Lowest level of a polyomino of 15 squares with repulsive, hard and free walls

· A · · ·
B C D E ·
F G H I J
K L M N O

In the union of these 15 unit squares, a particle has the energy ∫|∇ψ|² + ∮αψ², so that ∂ψ/∂n + αψ = 0 on the boundary. Here α = 0 (free, or Neumann) along the left of BFK and the top of DE; α = ∞ (hard, ψ = 0) along the bottom of KLMNO and the right of JO; and α = 2 on every other wall. Bound the lowest eigenvalue λ, in the continuum. Which shared edges matter most to the lower bound?

Bounds are rounded outwards (lower ones down, upper ones up). Gaps and losses come from the printed bounds.

Along a straight run of squares, the energy per unit probability is at least the lowest level of an interval with the same length and end coefficients.

direction | runs | length | α at the ends | level ≥
along x | A | 1 | 2, 2 | 2.960
along x | BCDE | 4 | 0, 2 | 0.122
along x | FGHIJ, KLMNO | 5 | 0, ∞ | 0.098
along y | ACGL | 4 | 2, ∞ | 0.491
along y | BFK | 3 | 2, ∞ | 0.819
along y | DHM, EIN | 3 | 0, ∞ | 0.274
along y | JO | 2 | 2, ∞ | 1.651

No square's two runs are cheaper than H's, so slicing gives λ ≥ 0.372.

From above, try a piecewise bilinear ψ with these corner values:

 ·  2  1  ·  ·  ·
 8  9 12 18  7  ·
19 20 20 16  6  0
15 15 14 11  6  0
 0  0  0  0  0  0

Summed over A to O, ∫|∇ψ|² = (508 + 732 + 564 + 160 + 676 + 124 + 184 + 256 + 400 + 216 + 1350 + 1264 + 960 + 496 + 144)/6 = 1339 and ∫ψ² = (1546 + 7422 + 8652 + 9856 + 5308 + 10774 + 10804 + 8500 + 3616 + 432 + 2700 + 2524 + 1884 + 892 + 144)/36 = 12509/6. The integral of ψ² is 647/3 where α = 2. So λ ≤ 10622/12509 ≤ 0.8492.

Hersch's method gives each shared edge its own number p, and adds p∫ψ² over that edge to the energy on one side and −p∫ψ² on the other, which changes nothing in total. Each square then separates into intervals with these Robin coefficients at their ends (α at walls), and λ is at least the lowest square's level. The table gives each interval's two coefficients and its ground state, with rounded constants and coordinates measured within the square, and adds up the exact levels, each rounded down.

square | x ends: ground state | y ends: ground state | level ≥
A | (2, 2): cos(1.72x − 0.86) | (−1.51, 2): sinh(1.49(1−y) + 0.96) | 2.960 − 2.213 = 0.747
B | (0, −0.14): cosh(0.383x) | (−0.18, 2): sin(0.942(1−y) + 0.44) | −0.147 + 0.887 = 0.740
C | (0.14, −0.3): cosh(0.462x + 0.31) | (−0.02, 1.51): sin(0.976(1−y) + 0.57) | −0.214 + 0.953 = 0.739
D | (0.3, 0.37): cos(0.796x − 0.36) | (0.12, 0): cos(0.340(1−y)) | 0.633 + 0.115 = 0.748
E | (−0.37, 2): sin(0.754(1−x) + 0.36) | (0.19, 0): cos(0.423(1−y)) | 0.568 + 0.178 = 0.746
F | (0, −0.05): cosh(0.225x) | (0.74, 0.18): cos(0.892y − 0.69) | −0.051 + 0.795 = 0.744
G | (0.05, 0.06): cos(0.330x − 0.15) | (0.77, 0.02): cos(0.795y − 0.77) | 0.108 + 0.631 = 0.739
H | (−0.06, 0.37): cos(0.510x + 0.12) | (0.82, −0.12): cos(0.696y − 0.87) | 0.260 + 0.484 = 0.744
I | (−0.37, 1.42): sin(0.621(1−x) + 0.41) | (0.78, −0.19): cos(0.606y − 0.91) | 0.385 + 0.367 = 0.752
J | (−1.42, ∞): sinh(1.17(1−x)) | (0.83, 2): cos(1.46y − 0.52) | −1.371 + 2.126 = 0.755
K | (0, 0.01): cos(0.0998x) | (∞, −0.74): sin(0.861y) | 0.009 + 0.740 = 0.749
L | (−0.01, 0.12): cos(0.324x + 0.031) | (∞, −0.77): sin(0.812y) | 0.104 + 0.659 = 0.763
M | (−0.12, 0.41): cos(0.468x + 0.25) | (∞, −0.82): sin(0.722y) | 0.219 + 0.520 = 0.739
N | (−0.41, 0.91): sin(0.330(1−x) + 0.35) | (∞, −0.78): sin(0.795y) | 0.108 + 0.631 = 0.739
O | (−0.91, ∞): sin(0.515(1−x)) | (∞, −0.83): sin(0.702y) | 0.265 + 0.492 = 0.757

Hence λ ≥ 0.739, set by C, G, M and N. Subdividing tightens this. Each row below uses the optimal p on its grid for the lower bound, and Rayleigh–Ritz with piecewise biquadratic functions for the upper one. Graded parts grow as 1:3:5:… from both ends.

parts per side | numbers p | functions | lower | upper | gap/upper | time
1 | 21 | 64 | 0.745 | 0.771 | 3.4% | 10 ms
2 equal | 102 | 248 | 0.753 | 0.767 | 1.8% | 30 ms
4 graded | 444 | 976 | 0.7605 | 0.7641 | 0.47% | 50 ms
8 graded | 1848 | 3872 | 0.76275 | 0.76371 | 0.13% | 0.2 s
16 graded | 7536 | 15424 | 0.76339 | 0.76364 | 0.033% | 1.0 s

The undivided squares give 0.7452 with optimal p. Here one edge at a time is held at p = 0, a plain Neumann cut, and the others are re-optimized.

edge | size of its best p | λ ≥ | loss
A–C | 1.51 | 0.5945 | 0.1507
F–K | 0.74 | 0.6503 | 0.0949
G–L | 0.78 | 0.6815 | 0.0637
H–M | 0.82 | 0.6899 | 0.0553
I–J | 1.42 | 0.6933 | 0.0519
D–E | 0.37 | 0.6998 | 0.0454
C–D | 0.30 | 0.7112 | 0.0340
I–N | 0.78 | 0.7222 | 0.0230
H–I | 0.38 | 0.7275 | 0.0177
B–F | 0.18 | 0.7333 | 0.0119
N–O | 0.91 | 0.7409 | 0.0043
E–I | 0.19 | 0.7411 | 0.0041
D–H | 0.12 | 0.7417 | 0.0035
J–O | 0.83 | 0.7418 | 0.0034

No other edge costs more than the last row.